The dipole moment μ_y of cysteine from energy bounds alone

Cysteine, C₃H₇NO₂S, has the SMILES NC(CS)C(=O)O, whose order numbers its heavy atoms. The conformer taken has these (x, y, z) in Å: N1 (−0.14, −1.42, 0.27), C2 (0.35, −0.06, 0.04), C3 (−0.23, 0.90, 1.08), S4 (0.32, 0.52, 2.73), C5 (0.13, 0.50, −1.37), O6 (0.05, 1.68, −1.65), O7 (0.05, −0.48, −2.31), H on N1 (0.36, −2.08, −0.33), H on N1 (−1.12, −1.48, −0.01), H on C2 (1.44, −0.08, 0.18), H on C3 (−1.32, 0.88, 1.02), H on C3 (0.09, 1.92, 0.86), H on S4 (0.04, −0.79, 2.66), H on O7 (−0.05, −0.02, −3.17). Ĥ is the Coulomb Hamiltonian of 42 electrons (22 more are frozen) in 22 orbitals: 12a² 13a² 14a² 15a² 16a² 17a² 18a² 19a² 20a² 21a² 22a² 23a² 24a² 25a² 26a² 27a² 28a² 29a² 30a² 31a² 32a² of Hartree–Fock (RHF) in cc-pVDZ, and the lowest of the 14 virtual combinations closest to the STO-3G space. Its rounded integrals define a finite-basis problem, not the continuum one. Energies are in mEh, with totals counted from E(RHF) = −719.424 Eh. The Fock levels are 12a −1472 (45% on O7), 13a −1369 (46% on O6), 14a −1213 (47% on N1), 15a −1063 (31% on C3), 16a −965 (24% on S4), 17a −862 (25% on S4), 18a −800 (30% on H), 19a −714 (39% on O7), 20a −703, 21a −696 (28% on N1), 22a −632 (33% on O7), 23a −617, 24a −601 (34% on O7), 25a −570, 26a −535 (34% on H), 27a −514 (32% on H), 28a −492 (53% on O6), 29a −484 (54% on O6), 30a −448 (62% on S4), 31a −413 (58% on N1), 32a −350 (92% on S4) and 33a 237 (60% on C5). Percentages are uncertified weights of orbitals on atoms (all H together) and, below, of vectors in excitations i → a of the RHF determinant (only the largest are listed).

ψ is the lowest of 253 ¹A states (in C₁), and A is the dipole moment μ_y, Σqy over all charges q, about the centre of nuclear charge (in D). Operators are projected on these states. Enclose ⟨A⟩ in ψ from the concavity of the lowest energy of Ĥ + λA, using a sharp floor under the second level and these trial states, found anew at each λ in fixed orbitals: Ritz vectors in the Hartree–Fock determinant's Krylov spaces. Bounds are rounded outwards. Widths are taken from the printed bounds; other table entries, intermediate steps and diagnostics use unrounded values.

As exceptions, the worked example's bounds on ⟨A⟩, its δ, each λ* and ratios quoted in the text come from the printed numbers. The Ritz bound U is rounded up, and Temple's L down.

Shell by shell, RHF gives −12.008 (frozen electrons) − 2×0.242 (12a) − 2×2.733 (13a) + 2×5.514 (14a) − 2×0.264 (15a) + 2×0.833 (16a) − 2×0.216 (17a) + 2×0.816 (18a) − 2×1.227 (19a) + 2×0.068 (20a) + 2×2.801 (21a) + 2×2.393 (22a) − 2×0.046 (23a) − 2×0.090 (24a) + 2×1.642 (25a) + 2×0.198 (26a) − 2×0.647 (27a) − 2×2.218 (28a) − 2×2.657 (29a) − 2×1.306 (30a) + 2×3.564 (31a) − 2×1.331 (32a) ≈ −2.30. A's spectrum lies between A₋ = −26.8 and A₊ = 10.2. With ψ as a trial state, the lowest ¹A level of Ĥ + λ(A + 2.3) obeys E₀(λ) ≤ E₀(0) + λ(⟨A⟩ + 2.3). So ⟨A⟩ is enclosed by a Ritz bound U ≥ E₀(0) and Temple's L = E − σ²/(β − E) ≤ E₀(±λ), where E and σ are a trial state's mean energy and spread. β is the second level (at λ = 0, 38% 31a → 33a) rounded down, and is proved by an untimed Cholesky factorization after lifting the lowest state. λ is in mEh per D.

Krylov 4 (4 functions) has U = −22.10. At λ = 5, L = −21.060 − 12.172²/(253 + 21.060) ≈ −21.61, so ⟨A⟩ ≥ −2.3 + (−21.61 + 22.10)/5 ≈ −2.21. At λ = −5, L = −24.520 − 23.394²/(231 + 24.520) ≈ −26.67, so ⟨A⟩ ≤ −2.3 + (−22.10 + 26.67)/5 ≈ −1.38.
λ | E | σ | β | L | ⟨A⟩
−20 | −39.88 | 33.6 | 188 | −44.84 | ≤ −1.16
−10 | −28.31 | 28.1 | 218 | −31.52 | ≤ −1.35
−5 | −24.52 | 23.4 | 231 | −26.67 | ≤ −1.38
−2 | −22.90 | 20.0 | 238 | −24.45 | ≤ −1.12
−1 | −22.48 | 18.8 | 241 | −23.83 | ≤ −0.57
0 | −22.10 | 17.6 | 243 | −23.28 | –
1 | −21.79 | 16.4 | 245 | −22.80 | ≥ −3.00
2 | −21.52 | 15.3 | 247 | −22.40 | ≥ −2.45
5 | −21.06 | 12.2 | 253 | −21.61 | ≥ −2.21
10 | −21.36 | 10.7 | 260 | −21.77 | ≥ −2.27
20 | −26.23 | 19.8 | 244 | −27.68 | ≥ −2.58

Summed over excited states, the uncertified curvature −E₀″(0) is χ = 2×3.36²/454 (66% 29a → 33a) + 2×0.898²/462 (66% 32a → 33a) + … ≈ 0.0565. If the uncertainty δ = U − L(0) = 1.18 and χ stayed constant, ±λ would give a width of 2δ/λ + χλ, which is least, 0.73, at λ* = √(2.36/0.0565) ≈ 6.5. Of the actual 0.83, rounding aside, about 52% comes from the errors of L, 35% from curvature and the rest from the error of U. Upper bounds E cannot replace L: doing so at λ = ±0.5 would claim [−1.968, −1.941], and miss the true −1.920.

For each trial space, trying round λ in a range set by λ*, the excitation gap and A's spread, and with the width in units of 0.381, the distance from RHF's −2.301 to the uncertified true −1.920:
trial | dimension | ms each | δ | λ* | best λ tried | lower | upper | width
RHF | 1 | <0.1 | 100 | 59 | ±20 | −9 | 7 | 42
Krylov 2 | 2 | 0.2 | 19 | 26 | ±20 | −3.5 | 1.2 | 12
Krylov 4 | 4 | 0.3 | 1.2 | 6.5 | ±5 | −2.21 | −1.38 | 2.2
Krylov 6 | 6 | 0.4 | 0.026 | 0.96 | ±1 | −1.98 | −1.86 | 0.31
Krylov 8 | 8 | 0.5 | 0.0013 | 0.21 | ±0.2 | −1.933 | −1.908 | 0.066

From Krylov 4 to Krylov 8, δ shrinks 920-fold and the width 33-fold. The RHF value, −2.3014, is first excluded by Krylov 4, and Krylov 8 proves that correlation in this space raises ⟨A⟩ by 0.368 to 0.394 D. ⟨A⟩ is negative, as Krylov 4 is the first to prove. Of the uncertified shift, 0.381, changes of occupation (chiefly 22a −0.009, 23a −0.002, 28a −0.007, 29a −0.022 and 33a +0.044) supply −0.051. The other 0.432 is off-diagonal, A_pq times the density matrix, with its largest terms from 29a–33a (2×2.33×0.0407 ≈ 0.19), 22a–29a (2×3.43×0.0126 ≈ 0.086) and 28a–33a (2×1.25×0.0193 ≈ 0.048).

Varying C3–S4 (moving its two sides rigidly), with new orbitals but λ kept near its best value above, Krylov 8 gives:
C3–S4 | RHF value | β − U | δ | λ | lower | upper
1.50 Å | −2.28 | 265 | 0.0012 | ±0.2 | −1.907 | −1.882
1.78 Å | −2.3 | 265 | 0.0013 | ±0.2 | −1.933 | −1.908
2.10 Å | −2.24 | 357 | 0.00020 | ±0.1 | −2.1345 | −2.1266
2.40 Å | −2.14 | 164 | 0.024 | ±1 | −2.284 | −2.226
2.80 Å | −1.97 | 91 | 0.15 | ±1 | −2.42 | −2.10

So ⟨A⟩ falls at each step up to 2.40 Å.